Error bounds on the occupation of π₄ in [3]dendralene

[3]Dendralene, C₆H₈, is the planar all-trans zigzag CH₂–CH–C(CH₂)–CH–CH₂, numbered 1 to 5 in that order, with C6 on C3. Its chain bonds lie in the yz plane at ±30° to +y, with the even atoms towards +z, and all its angles are 120°. Its bonds, and their symmetric copies, are C1–C2 = 1.35, C2–C3 = 1.50, C3–C6 = 1.36 and C–H = 1.09 Å. Ĥ is the Coulomb Hamiltonian of 6 π electrons (38 more are frozen) in 6 orbitals: π₁² π₂² π₃² of Hartree–Fock (RHF) in cc-pVDZ, and the 3 virtual π combinations closest to the STO-3G space. Its rounded integrals define a finite-basis problem, not the continuum one. Energies are in mEh, with totals counted from E(RHF) = −231.798 Eh. The Fock levels are π₁ −464 (33% on C3), π₂ −372, π₃ −296 (36% on C6), π₄ 195 (34% on C6), π₅ 284 and π₆ 417 (35% on C3). Percentages are uncertified weights of orbitals on atoms and, below, of vectors in excitations i → a of the RHF determinant (only the largest are listed).

ψ is the lowest of 95 ¹A₁ states (in C₂v), and A is the occupation of π₄, the number of electrons in that orbital. Operators are projected on these states. Atomic orbitals are the valence STO-3G functions, projected on the active orbitals and Löwdin-orthogonalized. Enclose ⟨A⟩ in ψ from the means E, a and standard deviations σ, Δ of Ĥ, A in trial states φ: the normalized Møller–Plesset wavefunctions through a given order. A sharp floor under the second level may be used. Bounds are rounded outwards. Widths are taken from the printed bounds; other table entries, intermediate steps and diagnostics use unrounded values.

As an exception, ratios quoted in the text come from the printed numbers. Bounds on sin θ are rounded up, and the worst-case cos θ down.

The one-electron matrix of A has the rounded eigenvalues 0 (×5), 1. Filling the unrounded ones from either end with 3 pairs gives A₋ = 0 ≤ A ≤ A₊ = 2. The determinant is an eigenstate of A, with Δ = 0, and its σ² = 240² is 16% π₁ π₃ → π₄ π₆, 11% π₁ π₂ → π₄ π₅ and 9.8% π₂ π₃ → π₅ π₆. The second ¹A₁ level (29% π₃² → π₄²), rounded down, is β = 253. A verified Cholesky factorization of Ĥ − β plus a rank-one term proves that only ψ lies below it (this step needs the whole matrix, and is not timed below).

Write ψ = φ cos θ + χ sin θ, with χ ⊥ φ. Any admixture of levels above β adds to the spread of φ's energy, so (Temple, Eckart) tan θ ≤ σ/(β − E), which for order 1 is 111.7/(253 + 61.6): at worst, sin θ = 0.3346 and cos θ = 0.9423. If B ⪰ 0 has mean b in φ, Cauchy–Schwarz gives ⟨B⟩ ≥ ⟨ψ|B|φ⟩²/b ≥ (b cos θ − Δ sin θ)²/b for a positive bracket (Weinhold). Here a = 0.028 and Δ = 0.2058. For B = A the bracket is 0.028×0.9423 − 0.2058×0.3346 = −0.042, which adds nothing to A₋. For B = 2 − A the bracket is 1.972×0.9423 − 0.2058×0.3346 = 1.789, so ⟨A⟩ ≤ 2 − 1.789²/1.972 ≈ 0.38.

The same steps for each trial state, with the milliseconds taken to find it, give:
φ | dimension | ms | E | σ | a | Δ | sin θ ≤ | lower | upper
RHF | 1 | <0.1 | 0.0 | 240 | 0.000 | 0 | 0.689 | A₋ | 0.95
order 1 | 31 | 0.1 | −61.6 | 112 | 0.028 | 0.206 | 0.335 | A₋ | 0.38
order 2 | 89 | 0.2 | −75.0 | 60.2 | 0.060 | 0.299 | 0.181 | A₋ | 0.23
order 3 | 95 | 0.2 | −78.5 | 33.9 | 0.082 | 0.346 | 0.102 | 0.02 | 0.18
order 4 | 95 | 0.3 | −79.5 | 18.9 | 0.093 | 0.369 | 0.0568 | 0.055 | 0.142
order 6 | 95 | 0.4 | −79.8 | 5.38 | 0.102 | 0.386 | 0.0162 | 0.090 | 0.116
order 8 | 95 | 0.5 | −79.8 | 1.39 | 0.1041 | 0.389 | 0.00417 | 0.1009 | 0.1075

The width at order 8 is 6.3% of 0.104, the distance from RHF's 0 to the uncertified true 0.104.

Diagonalization (uncertified) gives E₀ = −79.83 and ⟨A⟩ = 0.10440, and locates the slack. For some of the trial states, the table compares the bound on sin θ that an exact E₀ would allow with the true value, and then shows what the error χ is made of and how much it changes ⟨A⟩:
φ | E − E₀ | Eckart's √((E − E₀)/(β − E₀)) | true sin θ | χ | cosine of χ and (A − a)φ | linear term, sin 2θ ⟨χ, Aφ⟩ | ⟨A⟩ − a
order 1 | 18 | 0.24 | 0.17 | 82% doubles | 0.71 | 0.048 | 0.076
order 2 | 4.8 | 0.13 | 0.085 | 67% doubles | 0.71 | 0.036 | 0.044
order 3 | 1.3 | 0.064 | 0.044 | 56% doubles | 0.68 | 0.021 | 0.023
order 4 | 0.37 | 0.034 | 0.022 | 47% doubles | 0.63 | 0.010 | 0.011
order 6 | 0.027 | 0.0091 | 0.0062 | 44% doubles | 0.42 | 0.0020 | 0.0021

At order 2, the bound on sin θ is 2.1 times the truth: it allows for an error only 333 above E₀, while the root-mean-square excitation is 711.

With order 8's sin θ ≤ 0.00417, other observables are bounded too:
observable | range | RHF | a | Δ | lower | upper
C3–C4 spin correlation, the scalar product of the π spins on the two atoms, averaged over its C₂v images | [−0.5, 0.25] | −0.0266 | −0.0446 | 0.226 | −0.0466 | −0.0427
π population of C6, the number of electrons in its atomic orbital | [0, 2] | 1.0345 | 1.0296 | 0.554 | 1.0249 | 1.0343

Varying C2–C3, with new orbitals, order 8 gives:
C2–C3 | β − E | σ | sin θ ≤ | range | a | Δ | lower | upper
1.30 Å | 297 | 2.08 | 0.00703 | [0, 2] | 0.140 | 0.461 | 0.133 | 0.147
1.50 Å | 333 | 1.39 | 0.00417 | [0, 2] | 0.1041 | 0.389 | 0.1009 | 0.1075
1.70 Å | 364 | 1.16 | 0.00319 | [0, 2] | 0.0905 | 0.356 | 0.0881 | 0.0928
1.80 Å | 377 | 1.12 | 0.00298 | [0, 2] | 0.0869 | 0.347 | 0.0848 | 0.0890

So ⟨A⟩ falls at each step up to 1.70 Å.